A moment hierarchy for spins 1/2 on a pair of 8-rings joined through a linking site

All 17 sites have spin s = 1/2. H = Σ J Sᵢ·Sⱼ over 18 bonds:
J = 4 on 2–3, 3–4, 6–7, 7–8, 10–11, 11–12, 14–15, 15–16
J = 1 on 1–17, 9–17
J = −1 on 1–2, 1–8, 4–5, 5–6, 9–10, 9–16, 12–13, 13–14
It has 131,072 states and 8 site symmetries. Enclose its ground-state energy E₀.

Bounds are rounded outwards (lower ones down, upper ones up). Gaps and percentages come from the printed bounds.

Luttinger–Tisza. As a matrix, J + diag(μ) ⪰ 0 for μ = 3 on {1,9}, 5 on {2,4,6,8,10,12,14,16}, 8 on {3,7,11,15} and 2 on {5,13,17}. Then H + ½Σ μSᵢ² is a sum of squares, and E₀ ≥ −½Σ μ s(s+1) = −½(2×3×0.75 + 8×5×0.75 + 4×8×0.75 + 3×2×0.75) ≥ −31.500. With s² instead, unentangled states have ⟨H⟩ ≥ −10.500.

Or split H into solvable pieces and their symmetry images, and add up the minima. S(A) sums the spins on the sites A:
  4 S₃·S(2,4) ≥ −4×(1/2)×(1 + 1) = −4; likewise S₇·S(6,8), S₁₁·S(10,12) and S₁₅·S(14,16)
  S₁₇·S(1,9) ≥ −(1/2)×(1 + 1) = −1
  −S₁·S₂ ≥ −(1/2)×(1/2) = −0.25; likewise S₁·S₈, S₉·S₁₀ and S₉·S₁₆
  −S₄·S₅ ≥ −(1/2)×(1/2) = −0.25; likewise S₅·S₆, S₁₂·S₁₃ and S₁₃·S₁₄
So E₀ ≥ −4×4 − 1 − 4×0.25 − 4×0.25 = −19. Luttinger–Tisza's optimum would make 4 S₃·S(2,4) ≈ −6.0, below its minimum.

Matrix-product states of spin 7/2 keeping 10 and 22 multiplets (0.7 s) certify E₀ ≤ −18.27284 and −18.27284. From below, minimize ⟨H⟩ over moments that obey ⟨O†O⟩ ≥ 0 for O in a growing span of operators, and two commutator conditions that any ground state meets. Quadratics are Sᵢ·Sⱼ, Sᵢ×Sⱼ and the symmetric traceless tensors SᵢᵃSⱼᵇ. Gaps are relative to the best trial energy, −18.27284:
  the identity and the 17 spins, which is Luttinger–Tisza with the best μ (36 moments, <0.1 s): E₀ ≥ −31.500, gap 72%
  + quadratics on the 18 bonds (120 moments, <0.1 s): E₀ ≥ −18.627, gap 1.9%
  + quadratics on 39 pairs within distance 2 (370 moments, 0.2 s): E₀ ≥ −18.396, gap 0.67%
  + quadratics on all 136 pairs (1257 moments, 3 s): E₀ ≥ −18.285, gap 0.067%
  + ⟨[H, Sᵢ·Sⱼ×Sₖ]⟩ = 0 (1257 moments, 3 s): E₀ ≥ −18.2820, gap 0.050%
  + ⟨[O†, [H, O]]⟩ ≥ 0 (1257 moments, 9 s): E₀ ≥ −18.2786, gap 0.032%
  + Sᵢ(Sⱼ·Sₖ) and Sᵢ·Sⱼ×Sₖ on connected sites (1629 moments, 12 s): E₀ ≥ −18.27373, gap 0.0049%
So −1.074926 ≤ E₀/17 ≤ −1.074872. Entanglement gains at least −10.5 + 18.27284 = 7.77284, and the enclosure's width, 0.00089, is 0.011% of that.

The quadratics gain 13.215 in reaching −18.285. That bound falls to −18.314 (under 1% of the gain lost) without Sᵢ·Sⱼ, falls to −18.293 (under 1% of the gain lost) without Sᵢ×Sⱼ and barely changes without the tensors.

Uncertified mean ⟨Sᵢ·Sⱼ⟩ in the last relaxation (trial state in brackets), for 33 of the 136 pairs:
  distance 1: 0.163 (0.163) on 4 pairs like 1–2, −0.474 (−0.474) on 2 pairs like 1–17, −0.502 (−0.502) on 4 pairs like 2–3, −0.494 (−0.494) on 4 pairs like 3–4, 0.186 (0.186) on 4 pairs like 4–5
  distance 2: −0.108 (−0.107) on 4 pairs like 1–3, 0.248 (0.248) on 1–9
  distance 3: 0.157 (0.157) on 4 pairs like 1–4
  distance 4: 0.204 (0.204) on 2 pairs like 1–5
  distance 5: 0.149 (0.149) on 4 pairs like 1–12
The pieces' gap of 4.0% arises as the trial state's unrounded correlations give 4 S₃·S(2,4) ≈ −3.98 against −4, S₁₇·S(1,9) ≈ −0.95 against −1, −S₁·S₂ ≈ −0.16 against −0.25 and −S₄·S₅ ≈ −0.19 against −0.25.

With ⟨H⟩ at most the trial energy, quadratics and commutators certify that in any ground state ⟨Sᵢ·Sⱼ⟩, averaged over the 4 pairs like 4–5, is in [0.184, 0.187], out of [−0.75, 0.25]. Likewise 14.7 ≤ S(S+1) ≤ 15.9, so the total spin is 7/2. As no loop is frustrated, Lieb–Mattis agrees.